Grand potential of free fermions on a three-dimensional net with coordination 6 and 8 at T = 1

The infinite net has sites A and B in each cell (r₁,r₂,r₃). The bonds are A–A(1,0,0), A–A(0,0,1), A–B, A–B(0,−1,0), A–B(0,0,−1), A–B(−1,−1,0), B–B(0,0,1) and their translates, where a bare letter means cell 0. Spinless fermions hop with the one-particle matrix h, whose elements are −1 on every bond, at zero chemical potential. With Boltzmann's constant 1, bound W = −T ln 2 − Ω, where Ω is the grand potential per site.

Bounds are rounded outwards (lower ones down, upper ones up), and the gaps between them come from the printed numbers. The factor by which the site weights grow is rounded up to a multiple of 1/2.

Over h's eigenvalues ε, Ω = ⟨ε⟩/2 − T⟨ln 2cosh(ε/2T)⟩. So W is the mean of g(x) = ln cosh((1/2)√x) over the spectrum of x = h². As a sum of T ln(1 + x/ν²) over Matsubara frequencies ν, g has derivatives of alternating sign. The absolute entries of h map the site weights (4, 3) to (28, 22), at most 15/2 times as much, so x ≤ 225/4.

Summing the squares in a row of hᵏ gives the diagonal of h²ᵏ.
At A, h²: 8×1² = 8; h⁴: 8² + 12×2² + 24×1² = 136; h⁶: 2×21² + 2×17² + 4×15² + 10² + 20×5² + 2×4² + 32×3² + 16×2² + 18×1² = 3362.
At B, h²: 6×1² = 6; h⁴: 6² + 8×2² + 22×1² = 90; h⁶: 6×15² + 8² + 8×5² + 16×4² + 24×3² + 6×2² + 26×1² = 2136.

For k = 0, 1, …, the moments mₖ = ⟨xᵏ⟩ begin 1, 7, 113, 2749, 85345, 3038347, 116872973, 4714339609. The means of (225/4 − x)xᵏ begin 197/4, 1123/4, 14429/4, 277145/4, 7049237/4, 216136183/4.

A Gauss, Radau or Lobatto rule replaces the spectrum by a few weighted nodes with the same moments up to order K, fixing none, one or both ends of x's range as nodes. The others are the roots of a polynomial that is orthogonal under the weight which vanishes at those ends. The rule integrates a Hermite interpolant of g, whose remainder has one sign, so rules with a node at 0 give lower bounds and the others upper bounds.
K = 1: Lobatto gives (197/225) g(0) + (28/225) g(225/4), so W ≥ 0.380.
   Gauss gives g(7), so W ≤ 0.699.
K = 2: Radau gives (64/113) g(0) + (49/113) g(113/7), so W ≥ 0.578.
   Radau gives 0.9743 g(1123/197) + 0.02571 g(225/4) ≈ 0.573 + 0.079, so W ≤ 0.652.
K = 3: Lobatto gives 0.4871 g(0) + 0.5035 g(12.85) + 0.009446 g(225/4) ≈ 0 + 0.567 + 0.029, so W ≥ 0.596.
   Gauss, from the roots of 32x² − 979x + 3237, gives 0.85993 g(3.7713) + 0.14007 g(26.822) ≈ 0.3542 + 0.2664, so W ≤ 0.621.
K = 4: Radau, from the roots of 3237x² − 143389x + 1043492, gives 0.38865 g(0) + 0.55784 g(9.180) + 0.053513 g(35.12) ≈ 0 + 0.4847 + 0.1216, so W ≥ 0.6063.
   Radau, from the roots of 790692x² − 19196899x + 51518897, gives 0.7919 g(3.073) + 0.20367 g(21.206) + 0.004404 g(225/4) ≈ 0.2717 + 0.3298 + 0.0135, so W ≤ 0.6150.
K = 5: Lobatto, from the roots of x² − 38.01875x + 241.6986, gives 0.3558 g(0) + 0.564338 g(8.07056) + 0.07784 g(29.95) + 0.002031 g(225/4) ≈ 0 + 0.44245 + 0.15937 + 0.00621, so W ≥ 0.6080.
   Gauss, from the roots of 202775x³ − 11286431x² + 135859357x − 233077271, gives 0.655556 g(2.0527) + 0.314335 g(14.215) + 0.0301087 g(39.39) ≈ 0.15553 + 0.38185 + 0.07367, so W ≤ 0.6111.

Gaps are relative to the last row's midpoint, W ≈ 0.610, and some odd K are skipped.
K | W ≥ | W ≤ | gap/W
6 | 0.6093 | 0.6105 | 0.20%
7 | 0.60958 | 0.61002 | 0.072%
8 | 0.60977 | 0.60994 | 0.028%
10 | 0.609835 | 0.609860 | 0.0041%
12 | 0.6098438 | 0.6098475 | 0.00061%
14 | 0.60984512 | 0.60984572 | 9.8×10⁻⁵%
These rules and 14 exact moments took 0.2 s. The high-temperature series begins 7/8 − 113/192 + 2749/2880 − 290173/129024 ≈ −1.008, with growing terms from the second on. At K = 8, knowing only x ≤ 225/2 gives W ≤ 0.60998, and having no ceiling W ≤ 0.61002, which multiply the gap by 1.2 and 1.5.

The derivatives of ½√x tanh(√x/2T) and of √x alternate too. At K = 14, the first gives the energy −0.9418990 ≤ ⟨H − μN⟩ ≤ −0.9418915 per site, hence for the entropy s = (⟨H − μN⟩ − Ω)/T, 0.3610933 ≤ s ≤ 0.3611015. The second gives −1.127 ≤ Ω ≤ −1.101 at T = 0.